Certifying the spin gap of a 12-site piece of the triangular lattice in the extended Hubbard model

The sites, with one orbital each, lie on a triangular grid:

   1   2   3       4   5   6
 7   8       9  10  11      12

The 15 nearest-neighbour bonds are 1–2–3, 4–5–6, 7–8, 9–10–11, 1–7, 1–8, 2–8, 3–9, 4–10, 4–11, 5–11 and 6–12. The Hamiltonian is H = −t Σ hᵢⱼ + U Σ nᵢ↑nᵢ↓ + V Σ (nᵢ − 1)(nⱼ − 1), where hᵢⱼ = Σσ (c†ᵢσ cⱼσ + h.c.) hops along a bond. Here t = −1, U = 2 and V = 1 on the bonds, so energies are in units of |t|.

For 11 electrons in this finite lattice model, E(S) is the lowest energy with total spin S. Which spin lies lowest, and by how much?

Bounds are rounded outwards (lower ones down, upper ones up). Gaps and ratios come from the rounded numbers.

The one-electron levels are −2.057, −1.814, −1.341, −1 (twice), −0.803, −0.260, 0.329, 1.099, 1.458, 2.643 and 2.745, so 11 free electrons leave an open shell, with one in the orbital at −0.803. Site by site, the frontier orbital is (0.18, 0.12, −0.45, −0.22, 0.15, 0.33, −0.44, 0.18, 0.24, 0.26, −0.22, −0.41) at −0.803. The table has the first four of the six possible spins.

S | multiplets | free electrons | E(S) ≤ (Lanczos vector)
1/2 | 339,768 | −15.23 | −12.644
3/2 | 283,140 | −14.49 | −12.316
5/2 | 94,380 | −13.16 | −11.367
7/2 | 13,728 | −10.72 | −9.237

The trial states suggest Δ = E(3/2) − E(1/2) ≈ 0.328, but a positive lower bound on Δ needs a lower bound on E(3/2) above −12.644. We minimize ⟨H⟩ over moments for which ⟨A†B⟩ is a positive semidefinite matrix, and verify the dual solution in interval arithmetic. The sector enters as ⟨A†Z⟩ = 0 for Z = Σnᵢ − 11 and the total Sᶻ − S and S⁺, which annihilate a multiplet's top state. Moments are averaged over the four permutations of the sites that preserve H. Rung 0 draws A and B from 1, cᵢσ, nᵢ, nᵢ↑nᵢ↓, cᵢ↑cᵢ↓ and the spins Sᵢ, and each later rung adds a family, all together with adjoints, spin-rotated images and i ↔ j.

rung | added | moments | seconds | E(1/2) ≥ | E(3/2) ≥ | Δ ≥ | Δ ≤
0 | – | 635 and 635 | 0.6 | −15.928 | −15.354 | −2.710 | 3.612
1 | nᵢ↓cᵢ↑ on the 12 sites | 913 and 913 | 1 | −15.565 | −15.018 | −2.374 | 3.249
2 | c†ᵢσ cⱼσ′ and cᵢσ cⱼσ′ on the 15 bonds | 2519 and 2519 | 12 | −13.310 | −12.844 | −0.200 | 0.994
3 | Sᶻᵢcⱼ↑ + S⁻ᵢcⱼ↓ on the 15 bonds | 3501 and 3501 | 33 | −13.270 | −12.811 | −0.167 | 0.954

No rung proves Δ > 0: the last leaves 0.495 between the bounds on E(3/2), which is 1.5 times the expected gap. The differences of each rung's two lower bounds, 0.547, 0.466 and 0.459 from rung 1 on, are only estimates. At rung 1, a rotation-invariant mixture with only ⟨S²⟩ ≥ 15/4 has 486 moments and gives E(3/2) ≥ −15.677, a loss of 0.659. Keeping Sᶻ = 3/2 but dropping the condition on S⁺ gives −15.018, with no loss at these digits.

Some uncertified moments at rung 3, beside the symmetry-averaged trial states', are:

moment | S = 1/2, optimum | S = 1/2, trial | S = 3/2, optimum | S = 3/2, trial
⟨Sᶻ₁⟩ | 0.103 | −0.001 | 0.204 | 0.258
⟨Sᶻ₂⟩ | −0.004 | 0.002 | 0.047 | 0.056
⟨Sᶻ₃⟩ | 0.013 | −0.007 | 0.065 | 0.002
⟨Sᶻ₄⟩ | 0.119 | 0.264 | 0.226 | 0.265
⟨Sᶻ₅⟩ | 0.007 | −0.008 | 0.099 | 0.113
⟨Sᶻ₆⟩ | 0.002 | 0.002 | 0.007 | −0.021
⟨Sᶻ₇⟩ | 0.007 | −0.007 | 0.142 | 0.078
⟨Sᶻ₉⟩ | 0.007 | 0.005 | 0.051 | 0.041
⟨h₁₂⟩ | −0.815 | −0.842 | −0.803 | −0.762
⟨h₁₇⟩ | −0.924 | −0.877 | −0.941 | −1.084
⟨h₁₈⟩ | −0.849 | −1.318 | −0.538 | −0.218
⟨h₂₃⟩ | −1.113 | −0.957 | −1.221 | −1.315
⟨h₃₉⟩ | −1.302 | −1.427 | −1.172 | −1.169
⟨h₄₅⟩ | −0.787 | −0.855 | −0.827 | −0.862
⟨h₄,₁₀⟩ | −0.840 | −0.916 | −0.812 | −0.857
⟨h₄,₁₁⟩ | −0.852 | −0.262 | −0.548 | −0.312
electrons per orbital at −1.814 | 1.981 | 1.955 | 1.981 | 1.977
electrons per orbital at −1.341 | 1.960 | 1.946 | 1.958 | 1.964
electrons per orbital at −1.000 | 1.511 | 1.497 | 1.205 | 1.000
electrons per orbital at −0.803 | 1.752 | 1.808 | 1.542 | 1.929
electrons per orbital at −0.260 | 0.154 | 0.194 | 0.980 | 1.002

For other values of V the first rungs give these lower bounds on Δ.

V | E(1/2) ≤ | E(3/2) ≤ | difference | rung 1 | rung 2
0 | −10.753 | −10.531 | 0.222 | −0.581 | −0.291
0.25 | −11.139 | −10.909 | 0.230 | −0.915 | −0.255
0.5 | −11.576 | −11.328 | 0.248 | −1.311 | −0.227
2 | −16.485 | −15.729 | 0.756 | −4.719 | −0.264